Exactly solvable pieces for the mixed-spin (1, 2) Heisenberg model on the triangular kagome lattice with the short diagonals of its dodecagons, J = (1, 1/4, 1/2, 1/3)

Spins 1 (A sites) and 2 (B sites) sit on the infinite triangular kagome lattice with the short diagonals of its dodecagons. Its 2D cell has nine sites (A1 to A3, B1 to B6), and B1(0,−1) is B1 shifted by (0,−1) cells. Each cell's 30 bonds form four symmetry classes:
class 1, J₁ = 1: A1–B1(0,−1), A1–B3(1,−1), A1–B4, A1–B6, A2–B1, A2–B2, A2–B4, A2–B5, A3–B2, A3–B3, A3–B5(−1,0), A3–B6 (making a connected net)
class 2, J₂ = 1/4: B1–B3(1,0), B1–B5, B2–B4, B2–B6, B3–B5(−1,0), B4–B6 (making triangles)
class 3, J₃ = 1/2: A1–A2, A1–A2(0,−1), A1–A3, A1–A3(1,−1), A2–A3, A2–A3(1,0) (short diagonals, making a connected net)
class 4, J₄ = 1/3: B1–B2, B1–B6(0,1), B2–B3, B3–B4(−1,1), B4–B5, B5–B6(1,0) (short diagonals, making hexagons)
H = Σ J Sᵢ·Sⱼ counts each bond once, with ħ = 1. Bound the ground-state energy per site, e.

Decimal bounds are rounded outwards (lower ones down, upper ones up). Gaps and percentages come from the printed numbers.

Let cₖ be the mean of ⟨S·S⟩ over class k. The classes have 4/3, 2/3, 2/3 and 2/3 bonds per site, so e = (4/3)c₁ + (1/6)c₂ + (1/3)c₃ + (2/9)c₄. An operator inequality on a small piece, averaged over its symmetry copies, constrains c₁, c₂, c₃ and c₄ in any state. Minimizing e under such constraints gives a lower bound. A piece's sites are numbered as listed, and a sum of spins shares its letter with its quantum number.

Single bonds allow −3 ≤ c₁ ≤ 2 for spins 1 and 2, −6 ≤ c₂, c₄ ≤ 4 for spins 2 and 2 and −2 ≤ c₃ ≤ 1 for spins 1 and 1, so e ≥ −7, with the optimum c = (−3, −6, −2, −6).

Stars.
(a) On the four-arm star {A1, B4, B6, B1(0,−1), B3(1,−1)}, K = S₂+S₃+S₄+S₅ and T = S₁+K give S₁·K = (1/2)T(T+1) − (1/2)K(K+1) − 1, with minimum −9 at (K, T) = (8, 7) (next −8 at (7, 6), then −7 at (6, 5)). Its four bonds of class 1 give 4c₁ ≥ −9, which the last optimum's −12 violates.
(b) On the four-arm star {B1, A2, A1(0,1), B2, B6(0,1)}, K = S₂+S₃+S₄+S₅ and T = S₁+K give S₁·K = (1/2)T(T+1) − (1/2)K(K+1) − 3, with minimum −14 at (K, T) = (6, 4) (next −12 at (5, 3), then −10 at (4, 2)). Its bonds 1–2, 1–3 (class 1) and 1–4, 1–5 (class 4) give 2c₁ + 2c₄ ≥ −14, which the last optimum's −18 violates.
(c) On the six-arm star {B1, A2, A1(0,1), B2, B5, B3(1,0), B6(0,1)}, K = S₂+…+S₇ and T = S₁+K give S₁·K = (1/2)T(T+1) − (1/2)K(K+1) − 3, with minimum −22 at (K, T) = (10, 8) (next −20 at (9, 7), then −18 at (8, 6)). Its bonds 1–2, 1–3 (class 1), 1–5, 1–6 (class 2) and 1–4, 1–7 (class 4) give 2c₁ + 2c₂ + 2c₄ ≥ −22, which the last optimum's −30 violates.
(d) On the eight-arm star {A1, A2, A3, A2(0,−1), A3(1,−1), B4, B6, B1(0,−1), B3(1,−1)}, K = S₂+…+S₉ and T = S₁+K give S₁·K = (1/2)T(T+1) − (1/2)K(K+1) − 1, with minimum −13 at (K, T) = (12, 11) (next −12 at (11, 10), then −11 at (10, 9)). Its bonds 1–6, 1–7, 1–8, 1–9 (class 1) and 1–2, 1–3, 1–4, 1–5 (class 3) give 4c₁ + 4c₃ ≥ −13, which the last optimum's −20 violates.
By (a), (b), (c) and (d), e = (7/36)(4c₁) + (1/36)(2c₁ + 2c₄) + (1/12)(2c₁ + 2c₂ + 2c₄) + (1/12)(4c₁ + 4c₃) ≥ −7/4 − 7/18 − 11/6 − 13/12 = −91/18, now at c = (−9/4, −4, −1, −19/4).

Simplices.
(e) On the triangle {A1(0,1), B1, B3(1,0)}, T = S₁+S₂+S₃ gives S₁·S₂ + S₁·S₃ + S₂·S₃ = (1/2)T(T+1) − 7, with minimum −7 at T = 0 (next −6 at 1, then −4 at 2). Its bonds 1–2, 1–3 (class 1) and 2–3 (class 2) give 2c₁ + c₂ ≥ −7, which the last optimum's −17/2 violates.
(f) On the triangle {A1, A2, B4}, T = S₁+S₂+S₃ gives S₁·S₂ + S₁·S₃ + S₂·S₃ = (1/2)T(T+1) − 5, with minimum −5 at T = 0 (next −4 at 1, then −2 at 2). Its bonds 1–3, 2–3 (class 1) and 1–2 (class 3) give 2c₁ + c₃ ≥ −5, which the last optimum's −11/2 violates.
(g) The triangle {A2, B1, B2} has the levels of (e). Its bonds 1–2, 1–3 (class 1) and 2–3 (class 4) give 2c₁ + c₄ ≥ −7, which the last optimum's −37/4 violates.
(h) On the triangle {B1, B5, B3(1,0)}, T = S₁+S₂+S₃ gives S₁·S₂ + S₁·S₃ + S₂·S₃ = (1/2)T(T+1) − 9, with minimum −9 at T = 0 (next −8 at 1, then −6 at 2). Its three bonds of class 2 give 3c₂ ≥ −9, which the last optimum's −12 violates.
By (e), (f), (g) and (h), e = (1/9)(2c₁ + c₂) + (1/3)(2c₁ + c₃) + (2/9)(2c₁ + c₄) + (1/54)(3c₂) ≥ −7/9 − 5/3 − 14/9 − 1/6 = −25/6, now at c = (−2, −3, −1, −3).

Complete multipartite pieces gain nothing, as c = (−2, −3, −1, −3) still satisfies all 10 inequalities kept for these pieces, which aren't listed here.

Pieces with weighted inner bonds.
(i) On the bow tie {A1, A2, A3, A2(0,−1), A3(1,−1)}, K = S₂+S₃, L = S₄+S₅, M = K+L and T = S₁+M give 2S₁·M + S₄·S₅ + S₂·S₃ = T(T+1) − M(M+1) + (1/2)L(L+1) + (1/2)K(K+1) − 6, with minimum −8 at (K, L, M, T) = (1, 1, 2, 1), (1, 2, 3, 2) and (2, 2, 4, 3) (next −7 at (0, 1, 1, 0) and (0, 2, 2, 1)), up to swapping like groups of sites. Its six bonds of class 3, counted with their weights, give 10c₃ ≥ −8, which the last optimum's −10 violates.
(j) On the bow tie {A1, B4, B3(1,−1), B6, B1(0,−1)}, K = S₂+S₃, L = S₄+S₅, M = K+L and T = S₁+M give 2S₁·M + S₄·S₅ + S₂·S₃ = T(T+1) − M(M+1) + (1/2)L(L+1) + (1/2)K(K+1) − 14, with minimum −16 at (K, L, M, T) = (1, 1, 2, 1), (1, 2, 3, 2) and (2, 2, 4, 3) (next −15), up to swapping like groups of sites. Its bonds 1–2, 1–3, 1–4, 1–5 (class 1) and 2–3, 4–5 (class 4), counted with their weights, give 8c₁ + 2c₄ ≥ −16, which the last optimum's −22 violates.
(k) On the square pyramid {A1, B4, B1(0,−1), B6, B3(1,−1)}, K = S₂+S₃, L = S₄+S₅, M = K+L and T = S₁+M give 4S₁·M + K·L = 2T(T+1) − (3/2)M(M+1) − (1/2)L(L+1) − (1/2)K(K+1) − 4, with minimum −30 at (K, L, M, T) = (4, 4, 3, 2) and (4, 4, 4, 3) (next −29 at (4, 4, 2, 1) and (4, 4, 5, 4)). Its bonds 1–2, 1–3, 1–4, 1–5 (class 1), 2–4, 3–5 (class 2) and 2–5, 3–4 (class 4), counted with their weights, give 16c₁ + 2c₂ + 2c₄ ≥ −30, which the last optimum's −44 violates.
(l) On the three-triangle windmill {B1, B5, B3(1,0), A2, B2, A1(0,1), B6(0,1)}, K = S₂+S₃, L = S₄+S₅, M = S₆+S₇, N = K+L+M and T = S₁+N give 3S₁·N + 3S₆·S₇ + 3S₄·S₅ + 2S₂·S₃ = (3/2)T(T+1) − (3/2)N(N+1) + (3/2)M(M+1) + (3/2)L(L+1) + K(K+1) − 45, with minimum −54 at (K, L, M, N, T) = (2, 1, 1, 4, 2), (2, 1, 2, 5, 3), (2, 2, 2, 6, 4), (3, 1, 1, 5, 3) and others (next −52). Its bonds 1–4, 1–6, 4–5, 6–7 (class 1), 1–2, 1–3, 2–3 (class 2) and 1–5, 1–7 (class 4), counted with their weights, give 12c₁ + 8c₂ + 6c₄ ≥ −54, which the last optimum's −66 violates.
By (i), (j), (k) and (l), e = (1/30)(10c₃) + (13/396)(8c₁ + 2c₄) + (25/396)(16c₁ + 2c₂ + 2c₄) + (1/198)(12c₁ + 8c₂ + 6c₄) ≥ −4/15 − 52/99 − 125/66 − 3/11 = −2929/990, now at c = (−25/22, −27/11, −4/5, −38/11).

Trial states give upper bounds.
Point the spins in a plane, with A1 at 0°, A2 at 120°, A3 at 240°, B1 at 240°, B2 at 0°, B3 at 120°, B4 at 240°, B5 at 0°, B6 at 120° in every cell. Then c₁ = 2cos 120°, c₂ = 4cos 120°, c₃ = cos 120° and c₄ = 4cos 120°, so e ≤ −41/18 < −2.2777.
Put A3, B1 and B4 down and A1, A2, B2, B3, B5 and B6 up in every cell. Then 8 of 12, 4 of 6, 4 of 6 and 4 of 6 bonds are antiparallel, so c = (−2/3, −4/3, −1/3, −4/3) and e ≤ −41/27 < −1.5185.
On each antiparallel bond of class 1, with i up and j down, now apply exp(−2iθ SˣᵢSʸⱼ), and write s = sin θ, u = cos θ. These gates commute, and a partner of spin S shortens a site's mean spin by u^(2S). Summing 2S over a site's partners gives m = 8 (A1, A2), 16 (A3), 4 (B1, B4) and 2 (B2, B3, B5, B6). With g = uᵐ⁻¹, a gated bond's ⟨S·S⟩ is multiplied by gᵢgⱼ + s(gᵢ + gⱼ), and any other's by u^(2S) for each partner that its ends don't share:
  c₁ = −(2/3)u¹⁶ − (2/3)su − (2/3)su³ − (2/3)su⁷ − (2/3)su¹⁵
  c₂ = 4/3 − (8/3)u⁶
  c₃ = (1/3)u⁸ − (2/3)u²⁴
  c₄ = 4/3 − (8/3)u⁶
At s = 0.13, c ≈ (−0.91001, −1.20041, −0.23199, −1.20041) and e ≤ −1.7575.

Each row keeps the pieces above it, except in the last column. Gaps run from the exact fractions above to the −41/18 of the coplanar state, relative to its magnitude.
pieces added | inequalities kept for these pieces (the strongest for each left side) | e ≥ | gap | e ≥ from these and single bonds
single bonds | 8 | −7.0000 | 207% | −7.0000
stars | 22 | −5.0556 | 122% | −5.0556
simplices | 5 | −4.1667 | 83% | −4.1667
complete multipartite pieces | 10 | −4.1667 | 83% | −5.9445
pieces with weighted inner bonds | 448 | −2.9586 | 30% | −2.9586
The last column also rests on:
  2c₁ + 2c₃ ≥ −8, from equal weights on the square {A1, A2, A3, B4} (opposite corners first)
  2c₁ + c₃ + c₄ ≥ −12, from equal weights on the square {A1, B4, A2, B3(1,−1)} (opposite corners first)
  3c₁ + c₂ + c₃ + c₄ ≥ −18, from equal weights on the complete bipartite graph of 2 + 3 sites {A1, B4, A2, B6, B3(1,−1)}
  for complete multipartite pieces, e = (11/18)c₁ + (1/18)(2c₁ + 2c₃) + (1/18)(2c₁ + c₃ + c₄) + (1/6)(3c₁ + c₂ + c₃ + c₄) ≥ −11/6 − 4/9 − 2/3 − 3 = −107/18
Of the inequalities kept in all rows together, 470 aren't printed above, as no bound in the table needs them.

So −2.9586 ≤ e ≤ −2.2777. The coplanar state, with c = (−1, −2, −1/2, −2), leaves slack 3 in (i), 4 in (j), 6 in (k) and 14 in (l). Multiplied by 1/30, 13/396, 25/396 and 1/198, that is 15%, 19%, 56% and 10% of the gap of 337/495. With e ≤ −41/18, single bonds and the lettered inequalities force −2.250 ≤ c₁ ≤ −0.279; c₂ ≥ −3.000; c₃ ≥ −0.800.